Casimir bounds for Mn₇ as a 7-site fragment of the face-centred cubic lattice

All 7 sites are Mn²⁺ (s = 5/2). H = Σ J Sᵢ·Sⱼ over 10 bonds (model values, cm⁻¹):
J = 3 on 1–2, 1–4, 2–4, 3–5, 3–6, 5–7, 6–7
J = 2 on 2–3, 2–5, 4–5
Bound E₀, the lowest of its 279,936 energies, by splitting H into solvable pieces.

Bounds are rounded outwards (lower ones down, upper ones up). Gaps, the slack and its shares come from the printed numbers.

If H is a sum of pieces, E₀ is at least the sum of their lowest eigenvalues. S(A) sums the spins on the sites A, so S(A)² = Σ s(s+1) + 2Σ Sᵢ·Sⱼ. Two such spins of sizes a and b, coupled to c (written a ⊗ b → c), have S(A)·S(B) = [c(c+1) − a(a+1) − b(b+1)]/2.

Minimizing each bond, E₀ ≥ −7×3×(5/2)×(5/2 + 1) − 3×2×(5/2)×(5/2 + 1) = −236.25. That would need S₂·S(1,3,4,5) = −4×8.75 = −35, below its minimum −27.5.

A star is a site with some of its neighbours. A linear program shares the couplings among stars:
  2 S₅·S(2,3,4,7) ≥ −2×(5/2)×(10 + 1) = −55
  1.5 S₂·S(1,3,4) ≥ −1.5×(5/2)×(15/2 + 1) = −31.875
  0.5 S₃·S(2,5,6) ≥ −0.5×(5/2)×(15/2 + 1) = −10.625
  1.5 S₁·S(2,4) ≥ −1.5×(5/2)×(5 + 1) = −22.5
  1.5 S₄·S(1,2) ≥ −1.5×(5/2)×(5 + 1) = −22.5
  0.5 S₅·S(3,7) ≥ −0.5×(5/2)×(5 + 1) = −7.5
  2.5 S₆·S(3,7) ≥ −2.5×(5/2)×(5 + 1) = −37.5
  0.5 S₇·S(5,6) ≥ −0.5×(5/2)×(5 + 1) = −7.5
Pairs in several pieces get their full J: 2×1.5 = 3 on 1–2, 1–4, 2–4; 1.5 + 0.5 = 2 on 2–3; 2 + 2×0.5 = 3 on 3–5, 5–7; 2.5 + 0.5 = 3 on 3–6, 6–7. So E₀ ≥ −55 − 31.875 − 10.625 − 22.5 − 22.5 − 7.5 − 37.5 − 7.5 = −195. No weights do better: ⟨Sᵢ·Sⱼ⟩ = −7.5 on 1–2, 1–4, 2–4; −6.25 on 2–3, 2–5, 3–6, 4–5, 5–7; −8.75 on 3–5, 6–7 obeys all such inequalities at this energy. But it makes S(1,2,4)² = 26.25 + 2×(−3×7.5) = −18.75, below its minimum 0.75.

Adding triangles:
  1.5 S(1,2,4)² ≥ 1.5×(1/2)×(3/2) = 1.125
  S(2,3,5)² ≥ (1/2)×(3/2) = 0.75
  S₅·S(3,7) ≥ −(5/2)×(5 + 1) = −15
  2 S₅·S(4,7) ≥ −2×(5/2)×(5 + 1) = −30
  3 S₆·S(3,7) ≥ −3×(5/2)×(5 + 1) = −45
Pairs in several pieces get their full J: 2 + 1 = 3 on 3–5, 5–7. Subtract the squares' s(s+1) terms, 7.5×8.75 = 65.625. So E₀ ≥ 1.125 + 0.75 − 15 − 30 − 45 − 65.625 = −153.75. Bicliques such as S(1,5)·S(2,4) gain nothing.

S(A)², S(B)² and S(A)·S(B) commute, so mixed pieces are solvable too, bonded or not:
  2 S₅·S(2,3,4,7) + 0.35 S(2,3,4,7)² is least at 5/2 ⊗ 7 → 9/2: 2×(−20) + 0.35×56 = −20.4
  −0.7 S₇·S(1,2,3,4) + 0.3 S(1,2,3,4)² is least at 5/2 ⊗ 2 → 9/2: −0.7×5 + 0.3×6 = −1.7
  0.7 S(1,2)·S(3,4) + 0.7 S(1,2)² is least at 3 ⊗ 5 → 2: 0.7×(−18) + 0.7×12 = −4.2
  −1.3 S₃·S(1,4,7) + 0.35 S(1,4,7)² is least at 5/2 ⊗ 9/2 → 7: −1.3×11.25 + 0.35×24.75 = −5.9625
  0.5 S(1,2,4)² ≥ 0.5×(1/2)×(3/2) = 0.375
  S₅·S(3,7) ≥ −(5/2)×(5 + 1) = −15
  3 S₆·S(3,7) + 0.65 S(3,7)² is least at 5/2 ⊗ 5 → 5/2: 3×(−15) + 0.65×30 = −25.5
  −0.7 S₄·S₇ ≥ −0.7×(5/2)×(5/2) = −4.375
Pairs in several pieces get their full J: 1.4 + 1 + 0.6 = 3 on 1–2; 0.7 + 0.6 − 1.3 = 0 on 1–3, 3–4; 1 + 2×0.7 + 0.6 = 3 on 1–4, 2–4; 0.7 − 0.7 = 0 on 1–7, 2–7; 2×0.7 + 0.6 = 2 on 2–3; 2 + 1 = 3 on 3–5, 5–7; 1.3 + 0.7 − 0.7 − 1.3 = 0 on 3–7; 2×0.7 − 2×0.7 = 0 on 4–7. Subtract the squares' s(s+1) terms, 7.85×8.75 = 68.6875. So E₀ ≥ −20.4 − 1.7 − 4.2 − 5.9625 + 0.375 − 15 − 25.5 − 4.375 − 68.6875 = −145.45.

Any state's mean energy bounds E₀ from above. A collinear state with 2, 5, 6 down frustrates 1–4, 2–5 and gives −6×18.75 − 2×12.5 + 12.5 + 18.75 = −106.25. In a coupled state Sᵢ acts as gᵢS(A) (projection theorem), with g = 1 at first. Joining A to B adds the energy K times the product S(A)·S(B), where K = Σ J gᵢgⱼ over the bonds between them:
  Align S(3,4) to 5: g = 1/2.
  Align S(5,6) to 5: g = 1/2.
  S₁ with S₂, 5/2 ⊗ 5/2 → 2: product (6 − 8.75 − 8.75)/2 = −5.75, K = 3, energy −17.25; g scales by 1/2 and 1/2.
  S(1,2) with S(3,4), 2 ⊗ 5 → 3: product (12 − 6 − 30)/2 = −12, K = 2×3×(1/2)×(1/2) + 2×(1/2)×(1/2) = 2, energy −24; g scales by (6 − 12)/12 = −1/2 and 3/2.
  S(1,2,3,4) with S₇, 3 ⊗ 5/2 → 11/2: product (35.75 − 12 − 8.75)/2 = 7.5, K = 0, energy 0; g scales by (12 + 7.5)/35.75 = 6/11 and 5/11.
  S(1,2,3,4,7) with S(5,6), 11/2 ⊗ 5 → 1/2: product (0.75 − 35.75 − 30)/2 = −32.5, K = 2×(−3/22)×(1/2) + 2×3×(9/22)×(1/2) + 2×(9/22)×(1/2) + 2×3×(5/11)×(1/2) = 63/22, energy −4095/44.
So E₀ ≤ −17.25 − 24 − 4095/44 = −2955/22, with S = 1/2.

method | certified E₀ | relative gap to −139.98
10 bonds | ≥ −236.25 | 69%
+ 33 stars | ≥ −195.00 | 39%
+ 3 triangles | ≥ −153.75 | 9.8%
+ 3 bicliques | ≥ −153.75 | 9.8%
8 pieces as above | ≥ −145.45 | 3.9%
best mixed pieces found (0.1 s) | ≥ −145.40 | 3.9%
SDP, ⟨O†O⟩ ≥ 0 for O linear in the spins (21 moments, <0.1 s) | ≥ −165.05 | 18%
SDP, O quadratic (252 moments, <0.1 s) | ≥ −140.92 | 0.67%
collinear | ≤ −106.25 | 24%
coupled | ≤ −134.31 | 4.1%
matrix-product state (54 multiplets kept, S = 1/2, 0.7 s) | ≤ −139.98 | 0

Uncertified ⟨Sᵢ·Sⱼ⟩ in the matrix-product state (coupled state in brackets): −5.28 (−5.75) on 1–2, −4.24 (−3.00) on 1–4, −3.80 (−3.00) on 2–3, −2.66 (−3.00) on 2–4, 1.08 (2.22) on 2–5, −6.54 (−6.65) on 3–5, −7.28 (−6.65) on 3–6, −6.35 (−6.65) on 4–5, −7.19 (−7.39) on 5–7, −7.42 (−7.39) on 6–7. The last split's slack, −139.98 + 145.45 = 5.47, divides among its pieces by how far their means in that state (from unrounded correlations) exceed their minima:
piece | mean | minimum | share
S₅·S(3,7) | −13.73 | −15 | 23%
−1.3 S₃·S(1,4,7) + 0.35 S(1,4,7)² | −4.99 | −5.9625 | 18%
2 S₅·S(2,3,4,7) + 0.35 S(2,3,4,7)² | −19.71 | −20.4 | 13%
0.5 S(1,2,4)² | 0.94 | 0.375 | 10%
0.7 S(1,2)·S(3,4) + 0.7 S(1,2)² | −3.64 | −4.2 | 10%
3 S₆·S(3,7) + 0.65 S(3,7)² | −24.94 | −25.5 | 10%
−0.7 S₄·S₇ | −3.82 | −4.375 | 10%
−0.7 S₇·S(1,2,3,4) + 0.3 S(1,2,3,4)² | −1.41 | −1.7 | 5%
Rounding makes the shares total 99%.